Bounds on the spin states of a dimer of e_g ions with five electrons

The cluster has four orbitals and five electrons, with model parameters in eV:
- ions A and B: orbitals z² and x²−y² at ε = 0; U = 1.5, J = 0.3
Each atom has Σ εᵢnᵢ + U Σ nᵢ↑nᵢ↓, plus Kanamori's (U − 5J/2)nᵢnⱼ − 2J Sᵢ·Sⱼ + J(c†ᵢ↑c†ᵢ↓cⱼ↓cⱼ↑ + h.c.) for each pair of its orbitals. The hopping −t Σσ (c†ᵢσ cⱼσ + h.c.) has t = 0.6 for A(z²)–B(z²); t = 0.15 for A(x²−y²)–B(x²−y²).

E(S) is this finite model's lowest energy with total spin S, measured from 3.6 eV, the rounded minimum without hopping. Which spin is lowest, and how much of the Hilbert space does a proof need?

Bounds are rounded outwards (lower ones down, upper ones up, after a tiny safety margin that can shift even round values). Differences and percentages come from the printed numbers.

Write n(s) for an atom with n electrons and spin s. The atomic multiplets used below are
- A and B: 1(1/2) at 0; 2(1) at 0.6; 2(0) at 1.2 and 1.8; 3(1/2) at 3; 4(0) at 6

Sort the states of spin S into classes by the multiplet on each atom, merging classes that differ by a symmetry of the bond pattern. If a state's parts have lengths xₖ, then ⟨H⟩ ≥ Σ fₖxₖ² − 2Σ τₖₗxₖxₗ, where fₖ is class k's atomic energy and τₖₗ, for l < k, is the norm of the hopping between two classes. So this comparison matrix's lowest eigenvalue bounds E(S) from below. H also conserves the parity of the electron count in each of {A(z²), B(z²)} and {A(x²−y²), B(x²−y²)}, so each parity sector can have its own matrix, and E(S) is at least the least of their bounds. Numerically a lowest state lies in (even, odd) for S = 1/2 and (odd, even) for S = 3/2. There the matrix has four classes for S = 1/2 and one class for S = 3/2. Hopping within a class lowers f by the amount shown.

class | A B | f | τ to earlier rows, S = 1/2 | τ to earlier rows, S = 3/2 | x² at the bound, S = 1/2 | true weight
1 | 3(1/2) 2(1) | 0 | 0.0750 within | 0.600 within | 0.568 | 0.644
2 | 3(1/2) 2(0) | 0.6 | 0.536 to 1, 0.375 within | no such state | 0.287 | 0.222
3 | 3(1/2) 2(0) | 1.2 | 0.520 to 1, 0.309 to 2, 0.0750 within | no such state | 0.083 | 0.074
4 | 4(0) 1(1/2) | 2.4 | 0.735 to 1, 0.437 to 2, 0.106 to 3 | no such state | 0.062 | 0.060

With their entries unrounded, the matrices' lowest eigenvalues are at least −0.898 and −0.601. Next, keep all states below a cut in f. Alone they give an upper bound. Keeping their coupling to the rest, whose own block is replaced by floors from its comparison matrix, gives a lower bound. For S = 1/2 the cut keeps 12 of 20 states. The last row is a verified diagonalization, and the others took 0.03 s in all.

method | E(1/2) | E(3/2)
classes by charge alone | ≥ −0.800 | ≥ −0.601
classes by multiplet | ≥ −1.101 | ≥ −0.601
classes by multiplet and parity | ≥ −0.898 | ≥ −0.601
cut at 1 eV | [−0.779, −0.509] | [−0.601, −0.599]
all states | [−0.7672, −0.7671] | [−0.6001, −0.5999]

For S = 1/2 the multiplet bound in the sector shown misses the last row's upper end by 0.1309 eV, or 17% of |E(1/2)|, which measures the gain from hopping. Making the true state's couplings between classes all negative changes nothing, so the slack comes from its parts not attaining the norms and floors. Finer classes needn't help: for S = 1/2, splitting the charge classes by multiplet lowers the bound. The ground state is a doublet, and the quartet is 167.0 to 167.3 meV higher. Given its upper bound, the rows down to classes by charge alone already exclude the other spin shown.

With every hopping scaled, the bound by multiplet and parity and a numerical eigenvector give these brackets.

factor | E(1/2) | E(3/2) | width/|E(1/2)|
0.25 | [−0.1085, −0.1008] | [−0.15001, −0.14999] | 7.6%
0.5 | [−0.296, −0.255] | [−0.30001, −0.29999] | 16%
1.5 | [−1.582, −1.361] | [−0.90001, −0.89999] | 16%
2 | [−2.296, −1.988] | [−1.20001, −1.19999] | 15%